Ground-state bootstrap of a Kerr oscillator with one-, two- and four-photon driving

A bosonic mode a has, with no cut-off on the number of quanta,
  H = 0.25a†³a³ − a†²a² − 4a†a − 2(a† + a) − 0.25(a†² + a²) + 0.1(a†⁴ + a⁴).
Bound its lowest eigenvalue E₀ on both sides.

Bounds, including derived ones, are rounded outwards (lower ones down, upper ones up). Widths and growth factors come from the printed numbers, and keep two significant digits.

Means are taken in a ground state, averaged over complex conjugation, so they are real. The equation of motion is
  [a, H] = 0.75a†²a³ + 0.4a†³ − 2a†a² − 0.5a† − 4a − 2
For y(m, n) = ⟨a†ᵐaⁿ⟩, stationarity is the recursion
  0.75(m − n) y(m + 2, n + 2) − 0.4n y(m + 3, n − 1) + 0.25(m − n)(3m + 3n − 11) y(m + 1, n + 1) + 0.4m y(m − 1, n + 3) − 0.6n(n − 1) y(m + 2, n − 2) + 0.5n y(m + 1, n − 1) + 0.25(m − n)(m² + mn + n² − 7m − 7n − 10) y(m, n) − 0.5m y(m − 1, n + 1) + 0.6m(m − 1) y(m − 2, n + 2) + 2n y(m, n − 1) − 2m y(m − 1, n) − 0.4n(n − 2)(n − 1) y(m + 1, n − 3) + 0.25n(n − 1) y(m, n − 2) − 0.25m(m − 1) y(m − 2, n) + 0.4m(m − 2)(m − 1) y(m − 3, n + 1) − 0.1n(n − 3)(n − 2)(n − 1) y(m, n − 4) + 0.1m(m − 3)(m − 2)(m − 1) y(m − 4, n) = 0
Some of its first cases, as ⟨[O, H]⟩ = 0, are
  O = a: 0.75⟨a†²a³⟩ + 0.4⟨a³⟩ − 2⟨a†a²⟩ − 4.5⟨a⟩ − 2 = 0
  O = a²: 1.5⟨a†²a⁴⟩ − 1.7⟨a†a³⟩ − 8.8⟨a²⟩ − ⟨a†a⟩ − 4⟨a⟩ − 0.5 = 0
  O = a†a²: 0.75⟨a†³a⁴⟩ − 0.4⟨a⁵⟩ + 0.8⟨a†a⁴⟩ − 0.5⟨a†²a³⟩ + 1.7⟨a³⟩ − 7⟨a†a²⟩ + 2⟨a²⟩ − 4⟨a†a⟩ − 0.5⟨a⟩ = 0
  O = a³: 2.25⟨a†²a⁵⟩ − 1.5⟨a†a⁴⟩ + 1.2⟨a†²a³⟩ − 16.5⟨a³⟩ + 2.1⟨a†a²⟩ − 6⟨a²⟩ + 0.9⟨a⟩ = 0
No operator lowers the ground energy, so ⟨O†[H, O]⟩ ≥ 0:
  O = a: −0.75⟨a†³a³⟩ − 0.4⟨a⁴⟩ + 2⟨a†²a²⟩ + 0.5⟨a²⟩ + 4⟨a†a⟩ + 2⟨a⟩ ≥ 0
  O = a†: 0.75⟨a†³a³⟩ + 0.4⟨a⁴⟩ + 0.25⟨a†²a²⟩ − 0.5⟨a²⟩ − 8⟨a†a⟩ − 2⟨a⟩ − 4 ≥ 0
  O = a†a: −1.6⟨a⁴⟩ + ⟨a²⟩ + 2⟨a⟩ ≥ 0
  O = a²: −1.5⟨a†⁴a⁴⟩ − 0.8⟨a†a⁵⟩ + 2.5⟨a†³a³⟩ − 1.2⟨a⁴⟩ + ⟨a†a³⟩ + 10⟨a†²a²⟩ + 4⟨a†a²⟩ + 0.5⟨a²⟩ ≥ 0
  O = a†²: 1.5⟨a†⁴a⁴⟩ + 0.8⟨a†a⁵⟩ + 9.5⟨a†³a³⟩ + 2.8⟨a⁴⟩ − ⟨a†a³⟩ − 7⟨a†²a²⟩ − 4⟨a†a²⟩ − 2.5⟨a²⟩ − 55⟨a†a⟩ − 8⟨a⟩ − 20 ≥ 0

For a short certificate, H equals −37 + v†Gv, where the positive pivots of G's Gaussian elimination show that it is a sum of squares:
  v = (a³, a†a², a†a, a, a†, 1), G = [0.025, 0, 0, −0.051, 0.1, 0; 0, 0.225, 0, −0.935, 0.051, −0.532; 0, 0, 0.645, 0.411, 0.121, −4.72; −0.051, −0.935, 0.411, 4.327, −0.301, −0.97; 0.1, 0.051, 0.121, −0.301, 0.468, −1.151; 0, −0.532, −4.72, −0.97, −1.151, 36.532], pivots ≈ 0.025, 0.23, 0.65, 0.076, 0.015, 0.11
So E₀ ≥ −37.

By themselves, squares O†O with O above degree 3 add nothing, since their leading terms can't cancel. They count in the rows that impose both ⟨O†O⟩ ≥ 0 and ⟨O†[H, O]⟩ ≥ 0. The table has the least and greatest ⟨H⟩ that the constraints allow, for all O up to a degree, from exactly checked semidefinite duals. The width between them is relative to 6.98, the best upper bound's gain over the best coherent state, whose energy is about −26.310.

constraints | free moments | lower | upper | width | seconds
squares only | 15 | −33.45 | none | — | 0.02
both, degree 3 | 19 | −33.42 | −8.83 | 3.5 | 0.07
both, degree 4 | 24 | −33.304 | −13.38 | 2.9 | 0.1
both, degree 5 | 29 | −33.29313 | −32.85 | 0.063 | 0.2
both, degree 6 | 34 | −33.29304 | −33.2878 | 7.5×10⁻⁴ | 0.5
both, degree 7 | 39 | −33.29276828 | −33.29276825 | 4.3×10⁻⁹ | 0.8

A trial state with 70 oscillator states gives E₀ ≤ −33.29276827. With constraints left out at degree 6, each bound's distance from the opposite end of the best interval, [−33.29276828, −33.29276827], grows by the factor in brackets:

restriction | lower | upper
O above degree 3 only annihilates | −33.312 (×71) | −11.38 (×4400)
O above degree 3 has at most one creation operator | −33.2956 (×10) | −17.36 (×3200)
⟨O†[H, O]⟩ ≥ 0 only to degree 5, stationarity kept | −33.29309 (×1.2) | −33.273 (×4.0)
⟨O†O⟩ only to degree 5 | −33.29310 (×1.2) | −33.274 (×3.8)

With ⟨H⟩ at most the trial state's energy, the constraints bound other means, beside uncertified values.

mean of | certified at degree 6 | an optimum with squares only
a†a | [5.41401, 5.41447] | 5.44
a†²a² | [24.7227, 24.7273] | 25.00
a† + a | [3.96464, 3.96553] | 3.92
a†² + a² | [4.8589, 4.8603] | 4.56

The best coherent state, rounded to a = 1.7 + 1.3i, gives E₀ ≤ −26.297. On the Fock states |3⟩, |4⟩, |5⟩, |6⟩, |7⟩,
  H = [−16.5, −4, −0.5√5, 0, 0.2√210; −4, −22, −2√5, −0.25√30, 0; −0.5√5, −2√5, −25, −2√6, −0.25√42; 0, −0.25√30, −2√6, −24, −2√7; 0.2√210, 0, −0.25√42, −2√7, −17.5],
and the vector (0.14, 0.58, 1, 0.89, 0.39) gives E₀ ≤ −32.73. The ratio ⟨a†²a²⟩/⟨a†a⟩² is in [0.8433, 0.8437], so the number distribution is narrower than Poisson's. The variance of a + a† is in [0.9614, 0.9709], below the vacuum's 1.